Bounds on the spin states of a square of two-orbital ions with 11 electrons

The cluster has eight orbitals and 11 electrons, with model parameters in eV:
- ions A, B, C and D: orbitals a and b at ε = 0; U = 2, J = 0.3
Each atom has Σ εᵢnᵢ + U Σ nᵢ↑nᵢ↓, plus Kanamori's (U − 5J/2)nᵢnⱼ − 2J Sᵢ·Sⱼ + J(c†ᵢ↑c†ᵢ↓cⱼ↓cⱼ↑ + h.c.) for each pair of its orbitals. The hopping −t Σσ (c†ᵢσ cⱼσ + h.c.) has t = 0.2 for A(a)–B(a), B(a)–C(a), C(a)–D(a) and A(a)–D(a).

E(S) is this finite model's lowest energy with total spin S, measured from 14.6 eV, the rounded minimum without hopping. Which spin is lowest, and how much of the Hilbert space does a proof need?

Bounds are rounded outwards (lower ones down, upper ones up, after a tiny safety margin that can shift even round values). Unless stated otherwise, differences and percentages come from the printed numbers, and those marked ≤ are rounded up.

Write n(s) for an atom with n electrons and spin s. The atomic multiplets used below are
- A, B, C and D: 1(1/2) at 0; 2(1) at 1.1; 2(0) at 1.7 and 2.3; 3(1/2) at 4.5; 4(0) at 9

Sort the states of spin S into classes by the multiplet on each atom, merging classes that differ by a symmetry of the bond pattern. If a state's parts have lengths xₖ, then ⟨H⟩ ≥ Σ fₖxₖ² − 2Σ τₖₗxₖxₗ, where fₖ is class k's atomic energy and τₖₗ, for l < k, is the norm of the hopping between two classes. So this comparison matrix's lowest eigenvalue bounds E(S) from below. H also conserves the parity of the electron count in each of {A(a), B(a), C(a), D(a)}, A(b), B(b), C(b) and D(b), so each parity sector can have its own matrix, and E(S) is at least the least of their bounds. Numerically a lowest state lies in (even, odd, odd, even, odd) for S = 1/2, (even, odd, odd, odd, even) for S = 3/2 and (odd, odd, odd, odd, odd) for S = 5/2. There the matrix has 12 classes for S = 1/2, 10 classes for S = 3/2 and one class for S = 5/2. Hopping within a class lowers f by the amount shown.

class | A B C D | f | τ to earlier rows, S = 1/2 | τ to earlier rows, S = 3/2 | τ to earlier rows, S = 5/2 | x² at the bound, S = 5/2 | true weight
1 | 3(1/2) 3(1/2) 3(1/2) 2(1) | 0 | 0.245 within | 0.283 within | 0.400 within | 1.000 | 1.000
2 | 3(1/2) 3(1/2) 3(1/2) 2(0) | 0.6 | 0.332 to 1, 0.173 within | 0.283 to 1, 0.200 within | no such state | – | –
3 | 4(0) 2(1) 3(1/2) 2(1) | 1.1 | 0.283 to 1 | 0.283 to 1 | no such state | – | –
4 | 4(0) 3(1/2) 2(1) 2(1) | 1.1 | 0.283 to 1, 0.245 to 3 | 0.283 to 1, 0.265 to 3 | no such state | – | –
5 | 3(1/2) 3(1/2) 3(1/2) 2(0) | 1.2 | 0.245 to 1, 0.141 to 2 | 0.245 to 1, 0.141 to 2 | no such state | – | –
6 | 4(0) 2(1) 3(1/2) 2(0) | 1.7 | 0.200 to 1, 0.200 to 2, 0.173 to 4 | 0.200 to 1, 0.200 to 2, 0.173 to 4 | no such state | – | –
7 | 4(0) 3(1/2) 2(0) 2(1) | 1.7 | 0.245 to 2, 0.200 to 3, 0.100 to 6 | 0.283 to 2, 0.224 to 3, 0.100 to 6 | no such state | – | –
8 | 4(0) 3(1/2) 2(1) 2(0) | 1.7 | 0.245 to 1, 0.100 to 6 | 0.245 to 1, 0.200 to 6 | no such state | – | –
9 | 4(0) 2(0) 3(1/2) 2(0) | 2.3 | 0.283 to 2, 0.245 to 8 | no such state | no such state | – | –
10 | 4(0) 3(1/2) 2(0) 2(0) | 2.3 | 0.245 to 2, 0.173 to 6, 0.141 to 9 | no such state | no such state | – | –
11 | 4(0) 3(1/2) 1(1/2) 3(1/2) | 3.4 | 0.332 to 4, 0.173 to 7, 0.173 to 8, 0.173 to 10 | 0.283 to 4, 0.200 to 7, 0.200 to 8 | no such state | – | –
12 | 4(0) 3(1/2) 3(1/2) 1(1/2) | 3.4 | 0.245 to 1, 0.141 to 2, 0.245 to 4, 0.141 to 7, 0.141 to 8, 0.141 to 10 | 0.245 to 1, 0.141 to 2, 0.200 to 4, 0.141 to 7, 0.141 to 8 | no such state | – | –

With their entries unrounded, the matrices' lowest eigenvalues are at least −0.63234, −0.62940 and −0.40001. Next, keep all states below a cut in f. Alone they give an upper bound. Keeping their coupling to the rest, whose own block is replaced by floors from its comparison matrix, gives a lower bound. For S = 5/2 the cuts keep 32, 56 and 56 of 56 states. The last row is a verified diagonalization, and the others took 4.7 s in all.

method | E(1/2) | E(3/2) | E(5/2)
classes by charge alone | ≥ −0.6776 | ≥ −0.6678 | ≥ −0.5808
classes by multiplet | ≥ −0.8710 | ≥ −0.8421 | ≥ −0.5808
classes by multiplet and parity | ≥ −0.6324 | ≥ −0.6294 | ≥ −0.4130
cut at 1 eV | [−0.4196, −0.3358] | [−0.4327, −0.3676] | [−0.4001, −0.3999]
cut at 3 eV | [−0.3845, −0.3700] | [−0.3946, −0.3812] | [−0.4001, −0.3999]
cut at 6 eV | [−0.3845, −0.3844] | [−0.3946, −0.3945] | [−0.4001, −0.3999]
all states | [−0.38447, −0.38446] | [−0.39457, −0.39456] | [−0.40001, −0.39999]

For S = 5/2 the multiplet bound in the sector shown is tight to 10⁻⁶ eV before rounding. Finer classes needn't help: for S = 1/2 and 3/2, splitting the charge classes by multiplet lowers the bound. The ground state is a sextet, and the quartet is 5.42 to 5.45 meV higher. Given its upper bound, the rows down to the cut at 3 eV already exclude the other spins shown. Comparing the bounds by multiplet and parity with each other would wrongly favour S = 1/2.

With every hopping scaled, the bound by multiplet and parity and a numerical eigenvector give these brackets.

factor | E(1/2) | E(3/2) | E(5/2) | width/|E(5/2)|
0.25 | [−0.090, −0.077] | [−0.0962, −0.0884] | [−0.10001, −0.09999] | ≤0.03%
0.5 | [−0.234, −0.160] | [−0.241, −0.179] | [−0.20001, −0.19999] | ≤0.02%
1.5 | [−1.116, −0.658] | [−1.095, −0.663] | [−0.689, −0.599] | 15%
2 | [−1.641, −0.964] | [−1.598, −0.964] | [−0.987, −0.799] | 24%